An image state outside a dielectric in a pressing field

The image charge is 0.5, and its plane lies β = 0.5 behind the wall, so v = 0.125/(z + 0.5). In atomic units H = −½ d²/dz² + V on the continuum z > 0, with a hard wall at 0 and V = −v + 0.01z. Enclose E, the second level.

Bounds are rounded outwards (lower ones down, upper ones up), and coefficients so as to lower each tangent and raise the parabola. Gaps and percentages come from the printed numbers.

Near 0, v ≈ 0.25 − 0.5z, and far out v ≈ 0.125/z − 0.0625/z². Since V ≥ −0.125/z, the Coulomb level with one node, n = 2, gives E ≥ −0.125²/(2·2²) = −1/512. V is convex in 1/z, so it lies above its tangent at z = 7, 0.1388 − 0.5989/z. Hence E ≥ 0.1388 − 0.5989²/(2·2²) ≥ 0.0939. V is concave in z², so it lies below the parabola 0.0325 + 0.0005567z² that touches at z = 10. Its frequency is ω = √0.0011134, so E ≤ 0.0325 + 3.5ω ≤ 0.1493.

Some values, each from the unrounded v:
z | z·v | V | tangent | parabola
0.3 | 0.0469 | −0.153 | −1.86 | 0.0326
1 | 0.0833 | −0.0733 | −0.460 | 0.0331
2 | 0.100 | −0.0300 | −0.161 | 0.0347
5 | 0.114 | 0.0273 | 0.0190 | 0.0464
7 | 0.117 | 0.0533 | 0.0532 | 0.0598
10 | 0.119 | 0.0881 | 0.0789 | 0.0882
20 | 0.122 | 0.194 | 0.109 | 0.255
50 | 0.124 | 0.498 | 0.127 | 1.42

Temple's E ≥ ⟨H⟩ − variance/(ρ − ⟨H⟩) needs a floor ρ under all but two levels. The tangent at z = 9.5, with n = 3, gives 0.1893 − 1.016²/(2·3²) ≥ 0.1319, which is below E. Counting nodes in a staircase below V gives ρ = 0.1875.

Lehmann's and Ritz's bounds from z (1 + αz)exp(−αz), with a geometric sequence of α chosen afresh in each row. The moments (uncertified) are Ritz's, and the variance is that of the mixture with the highest Temple bound. Gaps are relative to the last ⟨v⟩.
functions | first α | ratio | ⟨z⟩ | ⟨v⟩ | variance | lower | upper | gap/⟨v⟩ | seconds, given the α
2 | 0.33 | 1.2 | 10.1 | 0.0189 | 7.0e-4 | 0.123 | 0.138 | 0.84 | 0.02
3 | 0.39 | 1.2 | 9.94 | 0.0177 | 1.8e-4 | 0.1309 | 0.1343 | 0.19 | 0.02
4 | 0.4 | 1.3 | 9.77 | 0.0178 | 7.0e-5 | 0.1323 | 0.1336 | 0.073 | 0.02
6 | 0.5 | 1.2 | 9.57 | 0.0179 | 1.2e-5 | 0.13298 | 0.13314 | 0.0089 | 0.03
9 | 0.3 | 1.2 | 9.55 | 0.0179 | 1.2e-6 | 0.1330952 | 0.1331008 | 3.1e-4 | 0.04
13 | 0.2 | 1.2 | 9.55 | 0.0179 | 4.8e-8 | 0.13309879 | 0.13309936 | 3.2e-5 | 0.06
18 | 0.1 | 1.2 | 9.55 | 0.0179 | 4.5e-10 | 0.1330992716 | 0.1330992796 | 4.5e-7 | 0.08

So 0.1330992716 ≤ E ≤ 0.1330992796. Half of the variance comes from z < 3.9 with two functions, and from z < 27 with 18. Relative to ⟨v⟩, the earlier lower bounds fall short of the best upper one by 754% (Coulomb) and 219% (tangent).

Varying the pressing field:
the pressing field | tangent | parabola | lower | upper
0.0035 | 0.04289 | 0.07159 | 0.061803 | 0.061804
0.007 | 0.0722 | 0.1166 | 0.102906 | 0.102907
0.01 | 0.0939 | 0.1493 | 0.133099 | 0.133100
0.014 | 0.1198 | 0.1884 | 0.169234 | 0.169236
0.028 | 0.1972 | 0.3034 | 0.275860 | 0.275861